Which excitation classes a density-matrix bound needs: FScO, (6e, 8o)

The model geometry is Cs, with these bond lengths in Å: Sc–O 1.68; Sc–F 1.87. Angle: F–Sc–O 116°. H is the Coulomb Hamiltonian of 6 electrons in the 8 natural orbitals of a ¹A′ CASSCF/cc-pVDZ solution, with 16 inner orbitals (13 a′, 3 a″) kept full. This finite model is defined by its integrals in double precision, and its lower bounds say nothing about the continuum.

Orbitals (Cs labels; main atomic weights; outer means beyond the valence shells):
1 (a′): mixed; O 2p 82%, Sc 3d 15%
2 (a′): σ(Sc–O); O 2p 78%, Sc 3d 21%
3 (a″): π(Sc–O); O 2p 81%, Sc 3d 18%
4 (a′): σ*(Sc–O); Sc 3d 52%, O 2p 18%, non-valence 26%
5 (a″): π*(Sc–O); Sc 3d 55%, O 2p 17%, non-valence 28%
6 (a′): σ*(Sc–O); Sc 3d 47%, O 2p 13%, non-valence 34%
7 (a′), 8 (a″): outer O d

The determinant Φ with occupations |22200000⟩ lies at −934.1644 hartree. E is H's lowest singlet eigenvalue, in millihartree (mEh) from there, and −E will be called the correlation energy. If operators are sorted by whether each index is filled or empty in Φ, which classes tighten the lower bound?

Energy bounds are rounded outwards (lower ones down, upper ones up). The gaps and percentages that follow come from the printed numbers.

⟨H⟩ is linear in the one- and two-electron density matrices (the moments), so its minimum under conditions that every state obeys is a lower bound, here certified in interval arithmetic. The minimizing moments are called the optimum. With annihilators a, occupations n = a†a and their total N, ⟨B†B⟩ ≥ 0 for any linear combination B of monomials aa (D), a†a† (Q) or a†a (G). For aaa (T1) or a†aa (T2), the three-electron terms cancel in ⟨B†B + BB†⟩ ≥ 0. The moments are spin-invariant, and obey the sum rules ⟨X(N − 6)⟩ = ⟨XS_z⟩ = 0 for X = 1 or a†a.

Full CI (606 ¹A′ functions) gives a state Ψ with the leading weights |22200000⟩ 0.934, |21111000⟩ 0.013, |11210100⟩ 0.011, |12101100⟩ 0.011, |22002000⟩ 0.0085, |20220000⟩ 0.0080 and occupations 1.959, 1.951, 1.951, 0.047, 0.046, 0.040, 0.003, 0.003. Ψ proves E ≤ −147.858 and is numerically exact, so a lower bound's gap to that is its own slack. DQG gives E ≥ −154.24 in 0.6 s, a gap of 6.382 mEh, or 4.3% of the correlation energy.

Write o for an annihilator on the filled orbitals 1, 2 and 3, and v for one on the empty 4, 5, 6, 7 and 8. The column Φ has ⟨B†B⟩, or ⟨B†B + BB†⟩, in Φ for a monomial B on distinct spin orbitals. Moments are uncertified. Barring one class of monomials from the B of DQG gives:
class | monomials | Φ | E ≥ without it | factor on the gap
oo (D) | C(6,2) = 15 | 1 | −159.73 | ×1.86
ov (D) | 6×10 = 60 | 0 | −161.71 | ×2.17
vv (D) | C(10,2) = 45 | 0 | −160.42 | ×1.97
o†o† (Q) | C(6,2) = 15 | 0 | −157.32 | ×1.48
o†v† (Q) | 6×10 = 60 | 0 | −154.39 | ×1.02
v†v† (Q) | C(10,2) = 45 | 1 | −157.32 | ×1.48
o†o (G) | 6×6 = 36 | 0 | −165.34 | ×2.74
o†v (G) | 6×10 = 60 | 0 | −896 | ×117
v†o (G) | 10×6 = 60 | 1 | −884 | ×115
v†v (G) | 10×10 = 100 | 0 | −183.9 | ×5.65

Without ov, the optimum violates D, for example on orbitals 3 [π(Sc–O)] and 8 [outer O d]. For B = a₈↑a₃↑, B†B = n₃↑n₈↑ has the mean 0.0003 in Ψ, but −0.0018 in that optimum.

Without v†v†, the optimum violates Q, for example on orbitals 3 [π(Sc–O)] and 5 [π*(Sc–O)]. Take B₁ = a†₅↑a†₅↓ and B₂ = a†₃↑a†₃↓.
rounded mean of | Ψ | optimum
B₁†B₁ = (1−n₅↑)(1−n₅↓) = 1 − n₅↑ − n₅↓ + n₅↑n₅↓ | 0.9637 | 0.9641
B₂†B₂ = (1−n₃↑)(1−n₃↓) = 1 − n₃↑ − n₃↓ + n₃↑n₃↓ | 0.0107 | 0.0103
B₁†B₂ = a₅↓a₅↑a†₃↑a†₃↓ = a†₃↑a†₃↓a₅↓a₅↑ | −0.0944 | −0.1092
In the last column the cross term's size exceeds the Cauchy–Schwarz limit √(0.9641×0.0103) = 0.0997. For B = B₁ + 8B₂, ⟨B†B⟩ = 0.9641 + 64×0.0103 − 16×0.1092 = −0.1239, against 0.1381 in Ψ.

Without o†v, the optimum violates G, for example on orbitals 2 [σ(Sc–O)], 3 [π(Sc–O)], 4 [σ*(Sc–O)] and 5 [π*(Sc–O)]. Take B₁ = a†₅↓a₃↓, B₂ = a†₄↓a₂↓ and B₃ = a†₃↑a₅↑.
rounded mean of | Ψ | optimum
B₁†B₁ = n₃↓(1−n₅↓) = n₃↓ − n₃↓n₅↓ | 0.975 | 0.841
B₂†B₂ = n₂↓(1−n₄↓) = n₂↓ − n₂↓n₄↓ | 0.974 | 0.841
B₃†B₃ = (1−n₃↑)n₅↑ = n₅↑ − n₃↑n₅↑ | 0.022 | 0.156
B₁†B₂ = a†₃↓a₅↓a†₄↓a₂↓ = −a†₃↓a†₄↓a₅↓a₂↓ | −0.018 | −0.005
B₁†B₃ = a†₃↓a₅↓a†₃↑a₅↑ = a†₃↑a†₃↓a₅↓a₅↑ | −0.094 | −0.355
B₂†B₃ = a†₂↓a₄↓a†₃↑a₅↑ = a†₂↓a†₃↑a₅↑a₄↓ | 0.065 | 0.348
For B = B₁ − B₂ + 2B₃, the last column gives ⟨B†B⟩ = 0.841 + 0.841 + 4×0.156 + 2×0.005 − 4×0.355 − 4×0.348 = −0.496, against 1.437 in Ψ.

Now add one three-index class to DQG. An eigenvalue is the least value of a condition's mean square over B with coefficients of norm 1, here at the DQG optimum (– if above −10⁻⁵).
class | monomials | Φ | eigenvalue | E ≥ | gap closed
ooo (T1) | C(6,3) = 20 | 1 | – | −154.24 | 0%
oov (T1) | C(6,2)×10 = 150 | 0 | −0.00041 | −154.19 | 0.8%
ovv (T1) | 6×C(10,2) = 270 | 0 | −0.0013 | −154.07 | 2.7%
vvv (T1) | C(10,3) = 120 | 1 | – | −154.24 | 0%
o†oo (T2) | 6×C(6,2) = 90 | 0 | – | −154.24 | 0%
o†ov (T2) | 6×6×10 = 360 | 0 | −0.00082 | −154.21 | 0.5%
o†vv (T2) | 6×C(10,2) = 270 | 1 | – | −154.24 | 0%
v†oo (T2) | 10×C(6,2) = 150 | 1 | – | −154.24 | 0%
v†ov (T2) | 10×6×10 = 600 | 0 | −0.0011 | −152.99 | 20%
v†vv (T2) | 10×C(10,2) = 450 | 0 | −0.00065 | −153.97 | 4.2%

Within v†ov, the DQG optimum violates T2, for example on orbitals 3 [π(Sc–O)] and 8 [outer O d]. For B = a†₈↓a₈↑a₃↑ (braces are anticommutators), {B†, B} = n₃↑n₈↑(1−n₈↓) + (1−n₃↑)(1−n₈↑)n₈↓ = n₈↓ + n₃↑n₈↑ − n₃↑n₈↓ − n₈↑n₈↓ has the mean 0.0002 in Ψ, but −0.0005 in that optimum. Alone, this inequality gives E ≥ −154.16, closing 1.3% of the gap.

Two classes in the same B also bring their cross terms. The best six of the 21 pairs within T1 or T2:
pair | their separate shares | E ≥ | gap closed
o†vv with v†ov | 0% and 20% | −152.37 | 29%
o†oo with v†ov | 0% and 20% | −152.59 | 26%
v†ov with v†vv | 20% and 4.2% | −152.65 | 25%
o†ov with v†ov | 0.5% and 20% | −152.73 | 24%
o†ov with v†vv | 0.5% and 4.2% | −152.96 | 20%
v†oo with v†ov | 0% and 20% | −152.99 | 20%

Across o†vv and v†ov, the DQG optimum violates T2, for example on orbitals 2 [σ(Sc–O)], 3 [π(Sc–O)] and 7, 8 [outer O d]. Take B₁ = a†₃↓a₈↑a₇↑ and B₂ = a†₈↓a₈↑a₂↑.
rounded mean of | Ψ | DQG
{B₁†, B₁} = (1−n₃↓)n₇↑n₈↑ + n₃↓(1−n₇↑)(1−n₈↑) = n₃↓ − n₃↓n₇↑ − n₃↓n₈↑ + n₇↑n₈↑ | 0.97418 | 0.97219
{B₂†, B₂} = n₂↑n₈↑(1−n₈↓) + (1−n₂↑)(1−n₈↑)n₈↓ | 0.00054 | −0.00002
{B₁†, B₂} = −[n₈↑ + (1−n₈↑)]a†₇↑a†₈↓a₃↓a₂↑ = −a†₇↑a†₈↓a₃↓a₂↑ | 0.00962 | 0.01125
The last column's −0.00002 for B₂ is already impossible, and the cross term makes it worse. For B = B₁ − 52B₂, ⟨B†B + BB†⟩ = 0.97219 − 2704×0.00002 − 104×0.01125 = −0.25189, against 1.43386 in Ψ. Alone, this 2×2 block gains next to nothing.

Across o†oo and v†ov, the DQG optimum violates T2, for example on orbitals 1 [mixed], 2 [σ(Sc–O)] and 4, 6 [σ*(Sc–O)]. Take B₁ = n₄↓a₁↑, B₂ = a†₂↓a₁↓a₁↑, B₃ = n₆↓a₁↑ and B₄ = a†₄↓a₆↓a₁↑.
rounded mean of | Ψ | DQG
{B₁†, B₁} = n₁↑n₄↓ + (1−n₁↑)n₄↓ = n₄↓ | 0.023677 | 0.025553
{B₂†, B₂} = n₁↑n₁↓(1−n₂↓) + (1−n₁↑)(1−n₁↓)n₂↓ | 0.023906 | 0.024181
{B₃†, B₃} = n₁↑n₆↓ + (1−n₁↑)n₆↓ | 0.019817 | 0.021347
{B₄†, B₄} = n₁↑(1−n₄↓)n₆↓ + (1−n₁↑)n₄↓(1−n₆↓) | 0.014284 | 0.015551
{B₁†, B₂} = [n₁↑n₄↓ + (1−n₁↑)n₄↓]a†₂↓a₁↓ = n₄↓a†₂↓a₁↓ | 0.003615 | 0.003810
{B₁†, B₃} = n₁↑n₄↓n₆↓ + (1−n₁↑)n₄↓n₆↓ = n₄↓n₆↓ | 0.003148 | 0.002710
{B₁†, B₄} = n₁↑a†₄↓a₆↓ | 0.000999 | 0.001620
{B₂†, B₃} = [n₁↑n₆↓ + (1−n₁↑)n₆↓]a†₁↓a₂↓ = n₆↓a†₁↓a₂↓ | −0.002981 | −0.003335
{B₂†, B₄} = [n₁↑ + (1−n₁↑)]a†₁↓a†₄↓a₆↓a₂↓ = a†₁↓a†₄↓a₆↓a₂↓ | −0.016436 | −0.018270
{B₃†, B₄} = (1 − n₁↑)a†₄↓a₆↓ | −0.000999 | −0.001503
For B = B₁ − 4B₂ − B₃ − 5B₄, the last column gives ⟨B†B + BB†⟩ = 0.025553 + 16×0.024181 + 0.021347 + 25×0.015551 − 8×0.003810 − 2×0.002710 − 10×0.001620 − 8×0.003335 − 40×0.018270 − 10×0.001503 = −0.002039, against 0.046606 in Ψ. Alone, this 4×4 block gains next to nothing.

From the best pair, classes are added according to the eigenvalue that they expose at the last optimum.
added | eigenvalue | spin-adapted operators | E ≥ | gap over −E | DQG gap closed | seconds
o†vv, v†ov | −0.0015 | 330 | −152.37 | 3.1% | 29% | 1.6
o†oo | −0.00053 | 366 | −151.69 | 2.6% | 40% | 1.7
v†vv | −0.0013 | 541 | −149.786 | 1.3% | 70% | 3.2
o†ov | −0.0012 | 676 | −149.056 | 0.81% | 81% | 5.1
v†oo | −0.00023 | 736 | −148.549 | 0.47% | 89% | 8.2
ooo, oov, ovv, vvv | not calculated | 960 | −148.549 | 0.47% | 89% | 8.1

With 34% of the operators, o†vv and v†ov bring 33% of what all of T1 and T2 bring.